Casimir bounds for a Heisenberg magnet in a field on an infinite decorated chain of three sites per cell

Site i has spin sᵢ and spin vector Sᵢ (ħ = 1). H is the sum of h over all shifts of the site numbers by multiples of 3. Enclose the ground-state energy per cell, e₀, for
  (a) h = S₁·S₂ + S₁·S₃ + S₁·S₄ + S₂·S₃ − 5(S₁ᶻ + S₂ᶻ + S₃ᶻ), with all spins 3/2
  (b) h = S₁·S₂ + S₁·S₃ + S₁·S₄ + S₂·S₃ − 6(S₁ᶻ + S₂ᶻ + S₃ᶻ), with spin 1/2 on site 1; 5/2 on sites 2 and 3

Bounds are rounded outwards (lower ones down, upper ones up). Percentages come from the rounded numbers as printed.

(a) Giving each term its own lowest eigenvalue, e₀ ≥ −75/2. Larger blocks can do better, and the addition of angular momenta solves some of them. Translates of a term count as the same term.

If the spins of two groups of sites add up to p ≥ q, the scalar product of their spin vectors is at least −q(p + 1). Two groups of sites whose spins add up to p and q have, at total spin S, a scalar product of at least [S(S+1) − p(p+1) − q(q+1)]/2. When a block's field μ equals one of its allowed values of S, S(S+1)/2 − μS is least there. Allowing single bonds to take shares of the field, write h as the sum of the left sides in
  (1/2)S₄·S₁ ≥ −(1/2)·(3/2)·(5/2) = −15/8
  (1/2)[S₄·S₁ − (S₁ + S₄)ᶻ] ≥ (1/2)[(2 − 2·(15/4))/2 − 1] = −15/8
  S₁·S₂ − 2(S₁ + S₂)ᶻ ≥ (6 − 2·(15/4))/2 − 4 = −19/4
  S₁·S₃ − 2(S₁ + S₃)ᶻ ≥ −19/4
  S₂·S₃ − 3(S₂ + S₃)ᶻ ≥ (12 − 2·(15/4))/2 − 9 = −27/4
The shared terms add up: 1/2 + 1/2 = 1 for S₁·S₄; −(1/2)·2 − 1·2 − 1·2 = −5 for S₁ᶻ; −1·2 − 1·3 = −5 for S₂ᶻ, S₃ᶻ. So e₀ ≥ −20.

Allowing stars (a site with some of its neighbours), write h as the sum of the left sides in
  S₄·S₁ − (S₁ + S₄)ᶻ ≥ (2 − 2·(15/4))/2 − 1 = −15/4
  S₂·S₃ − 2(S₂ + S₃)ᶻ ≥ −19/4
  (1/2)[S₁·(S₂ + S₃) − (5/2)(S₁ + S₂ + S₃)ᶻ] ≥ (1/2)[(35/4 − 15/4 − 12)/2 − 25/4] = −39/8
  (1/2)[S₁·(S₂ + S₃) − (7/2)(S₁ + S₂ + S₃)ᶻ] ≥ (1/2)[(63/4 − 15/4 − 12)/2 − 49/4] = −49/8
Here −1·2 − (1/2)·(5/2) − (1/2)·(7/2) = −5 for S₁ᶻ, S₂ᶻ, S₃ᶻ; 1/2 + 1/2 = 1 for S₁·S₂, S₁·S₃. So e₀ ≥ −39/2 = −19.5.

Over all pairs of a group with total spin S, Σ Sᵢ·Sⱼ = [S(S+1) − Σ sᵢ(sᵢ+1)]/2. Allowing fully connected groups, write h as the sum of the left sides in
  (3/4)[S₄·S₁ − (S₁ + S₄)ᶻ] ≥ (3/4)[(2 − 2·(15/4))/2 − 1] = −45/16
  (1/2)[S₂·S₃ − 3(S₂ + S₃)ᶻ] ≥ (1/2)[(12 − 2·(15/4))/2 − 9] = −27/8
  (1/8)S₄·(S₁ + S₇) ≥ −(1/8)·(3/2)·4 = −3/4
  (1/2)[S₁·(S₂ + S₃) − (7/2)(S₁ + S₂ + S₃)ᶻ] ≥ −49/8
  (1/2)[S₁·S₂ + S₁·S₃ + S₂·S₃ − (7/2)(S₁ + S₂ + S₃)ᶻ] ≥ (1/2)[(63/4 − 3·(15/4))/2 − 49/4] = −5
Here 3/4 + (1/8)·2 = 1 for S₁·S₄; −(3/4)·2 − (1/2)·(7/2) − (1/2)·(7/2) = −5 for S₁ᶻ; 1/2 + 1/2 = 1 for S₂·S₃, S₁·S₂, S₁·S₃; −(1/2)·3 − (1/2)·(7/2) − (1/2)·(7/2) = −5 for S₂ᶻ, S₃ᶻ. So e₀ ≥ −289/16 = −18.0625.

For an upper bound, take the state, repeated every six sites, with
  S₂ + S₃ + S₄ (spin 9/2) and S₁ coupled to spin 3 up, with scalar product −33/4 and ⟨S₁ᶻ⟩ = −9/8, ⟨S₂ᶻ⟩ = ⟨S₃ᶻ⟩ = ⟨S₄ᶻ⟩ = 11/8
  S₅ᶻ = S₆ᶻ = 3/2
In a group of sites at its largest spin p, Sᵢ acts as sᵢ/p times the group's spin, and an inner bond gives sᵢsⱼ. The moments follow from a rule: if spins p and q are coupled to total spin S with Sᶻ = S, the first has the mean z component [S(S+1) + p(p+1) − q(q+1)]/(2S + 2). A bond between separate factors of the state gives ⟨Sᵢᶻ⟩⟨Sⱼᶻ⟩. Two cells give e₀ ≤ [−11/4 − 11/4 − 11/4 + 9/4 + (11/8)·(3/2) + (11/8)·(3/2) + (11/8)·(−9/8) + (3/2)·(3/2) − 5·6]/2 = −1995/128 ≤ −15.5859.

Hence −18.0625 ≤ e₀ ≤ −15.5859, a gap of 16% of the trial energy's depth below the spectrum's mean (at 0).

(b) Term by term, e₀ ≥ −46.

Allowing single bonds to take shares of the field, write h as the sum of the left sides in
  S₄·S₁ − (S₁ + S₄)ᶻ ≥ (2 − 2·(3/4))/2 − 1 = −3/4
  (1/3)S₁·S₂ ≥ −(1/3)·(1/2)·(7/2) = −7/12
  (2/3)[S₁·S₂ − 3(S₁ + S₂)ᶻ] ≥ (2/3)[(12 − 3/4 − 35/4)/2 − 9] = −31/6
  (1/3)S₁·S₃ ≥ −7/12
  (2/3)[S₁·S₃ − 3(S₁ + S₃)ᶻ] ≥ −31/6
  S₂·S₃ − 4(S₂ + S₃)ᶻ ≥ (20 − 2·(35/4))/2 − 16 = −59/4
Here −1·2 − (2/3)·3 − (2/3)·3 = −6 for S₁ᶻ; 1/3 + 2/3 = 1 for S₁·S₂, S₁·S₃; −(2/3)·3 − 1·4 = −6 for S₂ᶻ, S₃ᶻ. So e₀ ≥ −27.

Allowing stars, write h as the sum of the left sides in
  (5/11)[S₁·S₂ − 3(S₁ + S₂)ᶻ] ≥ (5/11)[(12 − 3/4 − 35/4)/2 − 9] = −155/44
  (5/11)[S₁·S₃ − 3(S₁ + S₃)ᶻ] ≥ −155/44
  (3/11)[S₂·S₃ − 5(S₂ + S₃)ᶻ] ≥ (3/11)[(30 − 2·(35/4))/2 − 25] = −225/44
  (7/22)S₄·(S₁ + S₇) ≥ −(7/22)·(1/2)·2 = −7/22
  (2/11)S₄·(S₁ + S₅ + S₆ + S₇) ≥ −(2/11)·(1/2)·7 = −7/11
  (4/11)[S₂·(S₁ + S₃) − (9/2)(S₁ + S₂ + S₃)ᶻ] ≥ (4/11)[(99/4 − 35/4 − 12)/2 − 81/4] = −73/11
  (4/11)[S₃·(S₁ + S₂) − (9/2)(S₁ + S₂ + S₃)ᶻ] ≥ −73/11
Here 5/11 + 2/11 + 4/11 = 1 for S₁·S₂, S₁·S₃; −(5/11)·3 − (5/11)·3 − (4/11)·(9/2) − (4/11)·(9/2) = −6 for S₁ᶻ; −(5/11)·3 − (3/11)·5 − (4/11)·(9/2) − (4/11)·(9/2) = −6 for S₂ᶻ, S₃ᶻ; 3/11 + 4/11 + 4/11 = 1 for S₂·S₃; (7/22)·2 + (2/11)·2 = 1 for S₁·S₄. So e₀ ≥ −1161/44 ≥ −26.3864.

Allowing fully connected groups, write h as the sum of the left sides in
  (1/4)[S₄·S₁ − (S₁ + S₄)ᶻ] ≥ (1/4)[(2 − 2·(3/4))/2 − 1] = −3/16
  (1/10)[S₂·S₃ − 5(S₂ + S₃)ᶻ] ≥ (1/10)[(30 − 2·(35/4))/2 − 25] = −15/8
  (3/8)S₄·(S₁ + S₇) ≥ −(3/8)·(1/2)·2 = −3/8
  (1/10)[S₁·(S₂ + S₃) − (11/2)(S₁ + S₂ + S₃)ᶻ] ≥ (1/10)[(143/4 − 3/4 − 30)/2 − 121/4] = −111/40
  (9/10)[S₁·S₂ + S₁·S₃ + S₂·S₃ − (11/2)(S₁ + S₂ + S₃)ᶻ] ≥ (9/10)[(143/4 − 3/4 − 2·(35/4))/2 − 121/4] = −387/20
Here 1/4 + (3/8)·2 = 1 for S₁·S₄; −(1/4)·2 − (1/10)·(11/2) − (9/10)·(11/2) = −6 for S₁ᶻ; 1/10 + 9/10 = 1 for S₂·S₃, S₁·S₂, S₁·S₃; −(1/10)·5 − (1/10)·(11/2) − (9/10)·(11/2) = −6 for S₂ᶻ, S₃ᶻ. So e₀ ≥ −393/16 = −24.5625.

For an upper bound, take the state, repeated every six sites, with
  S₄ + S₉ (spin 3) and S₇ coupled to spin 5/2 up, with scalar product −2 and ⟨S₄ᶻ⟩ = 10/21, ⟨S₇ᶻ⟩ = −5/14, ⟨S₉ᶻ⟩ = 50/21
  S₂ᶻ = S₅ᶻ = S₆ᶻ = 5/2
Two cells give e₀ ≤ [(−5/14)·(5/2) − 5/3 + (−5/14)·(10/21) + (5/2)·(50/21) + (10/21)·(5/2) + (10/21)·(5/2) − 1/3 + (5/2)·(5/2) − 6·10]/2 = −4751/196 ≤ −24.2397.

Hence −24.5625 ≤ e₀ ≤ −24.2397, a gap of 1.3% of the trial energy's depth below the spectrum's mean (at 0).